5 to 39 fermions held together by a Gaussian well in two dimensions

N identical fermions move in the two-dimensional continuum at zero total momentum, with H = Σpᵢ²/2m + Σv(rᵢⱼ) over all pairs and v(r) = −4 exp(−r²). Units are ħ = m = 1. They have four spin states. Bound the bottom E of the spectrum when these hold 2 + 1 + 1 + 1, 5 + 5 + 3 + 3, 8 + 7 + 7 + 6 or 15 + 10 + 8 + 6 particles.

Bounds are rounded outwards (lower ones down, upper ones up), with each boson energy in the summary rounded up. Gaps come from the printed numbers.

Pairs. At zero total momentum H is the sum over pairs of ap² + v with a = 2/N (Hall–Post), so an even pair is above that operator's lowest even level, and an odd pair above its lowest odd one (0 if there is none). Even pairs outnumber odd ones by at most Σ(column − row) over the Young diagram whose columns are the spin populations.
Stars. H is also half the sum, over each choice of a central particle, of the others moving independently around it in ap² + v with a = 1/(N − 1) (Lévy-Leblond). They must fill its levels by Pauli's rule. Let Fₙ be the sum of the lowest n states; labels such as 1p count the levels within a partial wave. A spin state with n particles then contributes [(N − n)Fₙ + nFₙ₋₁]/2.
Upper bounds come from determinants of oscillator orbitals, the lowest being exp(−r²/2s), filled in the order x, y, xx, xy, …. With Q quanta, their internal kinetic energy is (Q + (N − 1))/2s, and their potential energy is a sum of Talmi integrals Iₖ, the means of v in the densities r²ᵏ exp(−r²/2s). As v is concave in r², any tangent α + λr² lies above it, and that solvable problem bounds E from the same side (envelope theory).

N = 2 + 1 + 1 + 1. At a = 2/5 the even and odd levels are at least −1.887 and −0.313. The diagram gives 5, so on average at least 2.5 of the 10 pairs are odd, and E ≥ 7.5 × (−1.887) + 2.5 × (−0.313) ≥ −14.94. At a = 1/4 the lowest states are at or above −2.259 (1s) and −0.826 (1p ×2), so E ≥ 1.5 F₂ + 7 F₁ = 1.5 × (−3.085) + 7 × (−2.259) ≥ −20.45. The determinant has Q = 1 and ⟨H⟩ = 2.5/s + (15/2)I₀ + (5/2)I₁. At s = 0.258, I₀, I₁, … ≈ −2.639, −1.740, so ⟨H⟩ ≈ 9.69 − 24.14 and E ≤ −14.45. The tangent at r = 0.714 has α ≈ −3.627 and λ ≈ 2.402, so E ≤ 10α + 5√(10λ) ≤ −11.76.

N = 5 + 5 + 3 + 3. At a = 1/8 the even and odd levels are at least −2.714 and −1.571. The diagram gives −6, so at least 63 of the 120 pairs are odd, and E ≥ 57 × (−2.714) + 63 × (−1.571) ≥ −253.7. At a = 1/15 the lowest states are at or above −3.035 (1s), −2.144 (1p ×2), −1.402 (2s) and −1.333 (1d ×2), so E ≥ 11 F₅ + 5 F₄ + 13 F₃ + 3 F₂ = 11 × (−10.058) + 5 × (−8.725) + 13 × (−7.323) + 3 × (−5.179) ≥ −265.0. The determinant has Q = 16 and ⟨H⟩ = 15.5/s + (2793/64)I₀ + (775/16)I₁ + (235/32)I₂ + (279/16)I₃ + (201/64)I₄. At s = 0.134, I₀, I₁, … ≈ −3.155, −2.488, −1.962, −1.547, −1.220, so ⟨H⟩ ≈ 115.7 − 303.4 and E ≤ −187.7. The tangent at r = 0.679 has α ≈ −3.6855 and λ ≈ 2.5225, so E ≤ 120α + 31√(32λ) ≤ −163.7.

N = 8 + 7 + 7 + 6. At a = 1/14 the even and odd levels are at least −3.004 and −2.086. The diagram gives −46, so at least 212 of the 378 pairs are odd, and E ≥ 166 × (−3.004) + 212 × (−2.086) ≥ −941. At a = 1/27 the lowest states are at or above −3.268 (1s), −2.575 (1p ×2), −1.963 (2s), −1.925 (1d ×2) and −1.398 (2p ×2), so E ≥ 10 F₈ + 25 F₇ + 18 F₆ + 3 F₅ = 10 × (−17.027) + 25 × (−15.629) + 18 × (−14.231) + 3 × (−12.306) ≥ −855. The determinant has Q = 44 and ⟨H⟩ = 35.5/s + ⟨V⟩. At s = 0.0992, ⟨H⟩ ≈ 357.9 − 977.7 and E ≤ −619. The tangent at r = 0.662 has α ≈ −3.712 and λ ≈ 2.581, so E ≤ 378α + 71√(56λ) ≤ −549.

N = 15 + 10 + 8 + 6. At a = 2/39 the even and odd levels are at least −3.147 and −2.348. The diagram gives −149, so at least 445 of the 741 pairs are odd, and E ≥ 296 × (−3.147) + 445 × (−2.348) ≥ −1977. At a = 1/38 the lowest states are at or above −3.378 (1s), −2.784 (1p ×2), −2.246 (2s), −2.219 (1d ×2), −1.739 (2p ×2), −1.684 (1f ×2), −1.295 (3s), −1.267 (2d ×2) and −1.184 (1g ×2), so E ≥ 12 F₁₅ + 7.5 F₁₄ + 14.5 F₁₀ + 5 F₉ + 15.5 F₈ + 4 F₇ + 16.5 F₆ + 3 F₅ = 12 × (−28.673) + 7.5 × (−27.489) + 14.5 × (−22.476) + 5 × (−20.792) + 15.5 × (−19.108) + 4 × (−17.369) + 16.5 × (−15.630) + 3 × (−13.411) ≥ −1644. The determinant has Q = 82 and ⟨H⟩ = 60/s + ⟨V⟩. At s = 0.0848, ⟨H⟩ ≈ 708 − 1897 and E ≤ −1189. The tangent at r = 0.669 has α ≈ −3.701 and λ ≈ 2.557, so E ≤ 741α + 120√(78λ) ≤ −1047.

Summary. The first bound puts every pair in the even level. The gap is between the best lower bound and the upper one, relative to the size of the lower bound.
N | no Pauli rule | parity | stars | upper bound | gap
2 + 1 + 1 + 1 | −18.87 | −14.94 | −20.45 | −14.45 | 3.3% (parity)
5 + 5 + 3 + 3 | −325.7 | −253.7 | −265.0 | −187.7 | 26% (parity)
8 + 7 + 7 + 6 | −1136 | −941 | −855 | −619 | 28% (stars)
15 + 10 + 8 + 6 | −2332 | −1977 | −1644 | −1189 | 28% (stars)
Subtracting the energy of a Gaussian state of as many bosons proves that antisymmetry costs at least −14.94 + 18.70 = 3.76 for N = 5, −253.7 + 325.2 = 71.5 for N = 16, −855 + 1134 = 279 for N = 28 and −1644 + 2330 = 686 for N = 39.